⁶³Ni in the p3/2–f5/2–p1/2–g9/2 shell model with a Gaussian force, spin 5/2

⁶³Ni is modelled as seven neutrons outside an inert ⁵⁶Ni core, in the finite basis of the orbits 1p3/2, 0f5/2, 1p1/2 and 0g9/2 at ε = 0, 0.8, 1.1 and 3.5 MeV. They interact only through the force v exp(−r₁₂²/(0.6 b)²), for oscillator orbitals of length b, with v = −60 MeV in spin singlets and 12 MeV in triplets. Bound E, the lowest of the 1,266 levels with spin I = 5/2 and either parity.

Bounds are rounded outwards (lower ones down, upper ones up). Gaps come from the printed numbers, and each set of other percentages is rounded to sum to 100%, counting any unlisted rest.

Some diagonal elements of the interaction V, in MeV:
p3/2–p3/2, J = 0, 2: −1.27, −0.29
p3/2–f5/2, J = 1…4: 0.11, −0.06, 0.01, −0.42
p3/2–p1/2, J = 1, 2: 0.08, −0.66
f5/2–f5/2, J = 0, 2, 4: −1.21, −0.30, −0.13
f5/2–p1/2, J = 2, 3: −0.38, 0.04
p1/2–p1/2, J = 0: −0.59
Between J = 0 pairs in p3/2, f5/2, p1/2, g9/2, V ≈ [−1.27, −0.58, −0.96, −0.71; −0.58, −1.21, −0.38, −1.41; −0.96, −0.38, −0.59, −0.52; −0.71, −1.41, −0.52, −1.45].

Average over all determinants of (p3/2)⁴ (f5/2)³. Pair counts times means of the unrounded V are 6·(−0.452) for p3/2–p3/2, 12·(−0.151) for p3/2–f5/2 and 3·(−0.258) for f5/2–f5/2. With Σε = 2.4, this centroid, taken without regard to spin, is −2.90.

H is the sum over 21 pairs of V + (ε₁ + ε₂)/6, whose lowest eigenvalues are at least −3.049 (J = 0⁺), −1.178 (J = 2⁺), −0.885 (J = 0⁺) and −0.397 (J = 4⁺). So E ≥ 21·(−3.049) ≥ −64.03. By Sasaki's bound one pair state holds at most (7 − 1)/2 = 3 pairs, so filling the multiplets gives E ≥ 3·(−3.049) + 15·(−1.178) + 3·(−0.885) ≥ −29.48.

Minimizing ⟨H⟩ over two-body density matrices that obey necessary conditions gives a lower bound. Coupled to good angular momentum, the matrix has 65 entries, with ⟨I²⟩ = 35/4 (which fixes the spin only on average). D, Q and G require ⟨O†O⟩ ≥ 0 for O = aa, a†a† and a†a, and T1 and T2 require ⟨O†O + OO†⟩ ≥ 0 for a†a†a† and a†a†a, in blocks labelled by the rank and parity of O. Where a row's optimum clearly violates a block not yet imposed, one is named.
conditions | blocks, largest size | E ≥ | gap | violated eigenvalue | time
D | 13, 6 | −44.40 | 1761% | G(1⁺): −3.1 | 20 ms
DQ | 26, 6 | −43.88 | 1738% | G(1⁺): −2.5 | 30 ms
DG | 29, 9 | −6.23 | 49% | Q(0⁺): −0.16 | 60 ms
DQG | 42, 9 | −6.18 | 47% | T2(1/2⁻): −0.037 | 70 ms
+T1 | 63, 16 | −6.18 | 47% | T2(1/2⁻): −0.037 | 0.2 s
+T2 | 88, 50 | −5.98 | 38% | – | 0.9 s
From above, diagonalization in the better parity sector (5,981 states, 0.1 s) gives −5.13. So −5.98 ≤ E ≤ −5.13 MeV, with the lower bound from the +T2 row, whose own certificate isn't printed. Gaps to that upper bound are shares of 2.23 MeV, the trial state's gain below the centroid.

In the trial state, the DQG certificate's squares make up its gap of 1.05 MeV (G 92%, D 7%, Q 1%). Of its 16 G blocks, these matter most. Listed, from unrounded values, are the lowest eigenvalue at the DQ optimum, the MeV lost if the block is dropped, its squares' value in the trial state, and the main transitions in its leading square.
block | eigenvalue | loss | value | transitions
(1⁺) | −2.50 | 4.9 | 0.24 | 49% g9/2→g9/2, 16% f5/2→f5/2, 13% p3/2→p3/2
(3⁺) | −2.50 | 0.68 | 0.34 | 93% g9/2→g9/2
(2⁻) | −1.03 | 0.17 | 0.10 | 94% g9/2→f5/2, 6% f5/2→g9/2
(3⁻) | −0.68 | 0.094 | 0.06 | 50% g9/2→f5/2, 44% g9/2→p3/2, 4% f5/2→g9/2
(4⁻) | −0.67 | 0.055 | 0.04 | 38% g9/2→p3/2, 30% g9/2→f5/2, 26% g9/2→p1/2
(2⁺) | −2.50 | 0.024 | 0.14 | 38% p1/2→p3/2, 21% f5/2→p1/2, 17% f5/2→p3/2
(5⁻) | −0.67 | 0.0097 | 0.03 | 67% g9/2→f5/2, 22% g9/2→p1/2, 5% f5/2→g9/2

The orbits' occupations (uncertified), and the number of pairs in the fullest J = 0 state:
optimum | p3/2 | f5/2 | p1/2 | g9/2 | pairs
DQ | 2.00 | 2.41 | 1.00 | 1.59 | 14.71
DQG | 3.43 | 2.11 | 1.12 | 0.34 | 1.80
+T1 | 3.43 | 2.11 | 1.12 | 0.34 | 1.80
+T2 | 3.42 | 2.09 | 1.14 | 0.35 | 1.78
diagonalization | 3.58 | 2.01 | 1.25 | 0.16 | 1.37

With ⟨H⟩ ≤ −5.13 added, the last rung proves that the lowest state has, on average, 2.13 to 4.00 nucleons in p3/2, 0.85 to 3.74 in f5/2, 0.05 to 2.00 in p1/2 and 0.00 to 1.11 in g9/2.